An organic radical with 15 nuclei, in a field

An electron spin 1/2 has H = 100 Sᶻ + Σ A S·I (model values, MHz) with 1 × ³¹P (I = 1/2, A = 60), 2 × ¹H (I = 1/2, A = 6), 6 × ¹H (I = 1/2, A = 5) and 6 × ¹H (I = 1/2, A = −30). Bound the lowest energy E at M = Sᶻ + Σ Iᶻ = −5, 0 and 4.

Bounds are rounded outwards (lower ones down, upper ones up), and the pieces' minima and the coefficients in Hψ/ψ are rounded down. Gains and percentages come from the printed bounds.

A star of bonds has no sign problem, so by Perron–Frobenius each group's total spin K is maximal in the lowest state, K = (1/2, 1, 3, 3). Give each a piece A S·K + βSᶻ − μm, with m = Sᶻ + Kᶻ. These sum to H − μM if Σβ = 100 + 3μ, and then E ≥ μM + the sum of their minima. Their lower Breit–Rabi levels are −A/4 − μm − ½√(A²(K+½)² + 2Aβm + β²), or AK/2 ± β/2 − μm in the stretched states m = ±(K+½). With μ = 0, β = (86, 9, 5, 0) gives E ≥ −67.431 − 8.849 − 11.931 − 45.000 = −133.211 at every M.

Barta's bound is E ≥ min Hψ/ψ for any ψ > 0, with the off-diagonal elements made negative. View a group as 2K qubits with n up, and take ψ = Π zⁿ. To the diagonal energy, flip-flops add −Σ|A|z(2K − n)/2 with the electron up, and −Σ|A|n/(2z) with it down.

M = −5. The basis state Sᶻ = −1/2, Kᶻ = (1/2, 1, −3, −3) gives E ≤ −(100 + 60×1/2 + 6×1 − 5×3 + 30×3)/2 = −105.5. With μ = −4.7 the minima are:
  A = 60, β = 73, at m = 0: −15 − ½√(60² + 73²) ≥ −62.247
  A = 6, β = 12, at m = −3/2 (stretched): 3 − 6 − 7.05 ≥ −10.050
  A = 5, β = 27, at m = −5/2: −1.25 − 11.75 − ½√(17.5² − 675 + 27²) ≥ −22.491
  A = −30, β = −26.1, at m = −7/2 (stretched): −45 + 13.05 − 16.45 ≥ −48.400
So E ≥ −62.247 − 10.050 − 22.491 − 48.400 + 23.5 = −119.688. With z = (2.85, 1.76, 1.14, 0.761), Hψ/ψ is at least:
  electron up, Σn = 2: −112.15 + 115.5n₁ + 8.28n₂ + 5.35n₃ − 3.585n₄, least at (0, 0, 0, 2): −119.32
  electron down, Σn = 3: −69.5 − 40.527n₁ − 4.705n₂ − 4.693n₃ − 4.711n₄, least at (1, 0, 0, 2): −119.449
So E ≥ −119.449 by Barta. Diagonalizing 24 states certifies [−111.554, −111.553], with ⟨Kᶻ⟩ ≈ (0.44, 0.35, −2.38, −2.95).

M = 0. The basis state Sᶻ = −1/2, Kᶻ = (1/2, 1, 2, −3) gives E ≤ −(100 + 60×1/2 + 6×1 + 5×2 + 30×3)/2 = −118. With μ = −1.5 the minima are:
  A = 60, β = 81, at m = 0: −15 − ½√(60² + 81²) ≥ −65.401
  A = 6, β = 8, at m = 1/2: −1.5 + 0.75 − ½√(9² + 48 + 8²) ≥ −7.697
  A = 5, β = 16, at m = 1/2: −1.25 + 0.75 − ½√(17.5² + 80 + 16²) ≥ −13.172
  A = −30, β = −9.5, at m = −7/2 (stretched): −45 + 4.75 − 5.25 ≥ −45.500
So E ≥ −65.401 − 7.697 − 13.172 − 45.500 = −131.77. With z = (2.47, 2.47, 2.47, 1), Hψ/ψ is at least:
  electron up, Σn = 7: −146.47 + 104.1n₁ + 10.41n₂ + 8.675n₃, least at (0, 0, 1, 6): −137.795
  electron down, Σn = 8: −69.5 − 42.146n₁ − 4.215n₂ − 3.513n₃, least at (1, 2, 5, 0): −137.641
So E ≥ −137.795 by Barta. Diagonalizing 74 states certifies [−123.529, −123.528], with ⟨Kᶻ⟩ ≈ (0.46, 0.92, 2.05, −2.96).

M = 4. The basis state Sᶻ = −1/2, Kᶻ = (1/2, 1, 3, 0) gives E ≤ −(100 + 60×1/2 + 6×1 + 5×3)/2 = −75.5. With μ = 9 the minima are:
  A = 60, β = 48, at m = 0: −15 − ½√(60² + 48²) ≥ −53.419
  A = 6, β = 4, at m = 1/2: −1.5 − 4.5 − ½√(9² + 24 + 4²) ≥ −11.500
  A = 5, β = −3, at m = 5/2: −1.25 − 22.5 − ½√(17.5² − 75 + 3²) ≥ −31.500
  A = −30, β = 78, at m = 1/2: 7.5 − 4.5 − ½√(105² − 2340 + 78²) ≥ −57.764
So E ≥ −53.419 − 11.500 − 31.500 − 57.764 + 36 = −118.183. With z = (1.9, 5.3, 6.6, 2.3), Hψ/ψ is at least:
  electron up, Σn = 11: −325.3 + 87n₁ + 18.9n₂ + 19n₃ + 19.5n₄, least at (0, 2, 6, 3): −115
  electron down, Σn = 12: −69.5 − 45.79n₁ − 3.567n₂ − 2.879n₃ + 8.478n₄, least at (1, 2, 6, 3): −114.264
So E ≥ −115 by Barta. Diagonalizing 36 states certifies [−99.120, −99.119], with ⟨Kᶻ⟩ ≈ (0.39, 0.99, 2.97, 0.01).

Each bound's distance from the upper end of E's enclosure, relative to that end's gain below the basis state. The last two bounds optimize a log ψ that is quadratic in the n's:
M | gain | pieces | Barta | quadratic, lower | quadratic, upper
−5 | 6.053 | 134% | 130% | −112.36 (13%) | −111.540 (0.21%)
0 | 5.528 | 149% | 258% | −124.32 (14%) | −123.512 (0.29%)
4 | 23.619 | 81% | 67% | −100.07 (4.0%) | −99.109 (0.042%)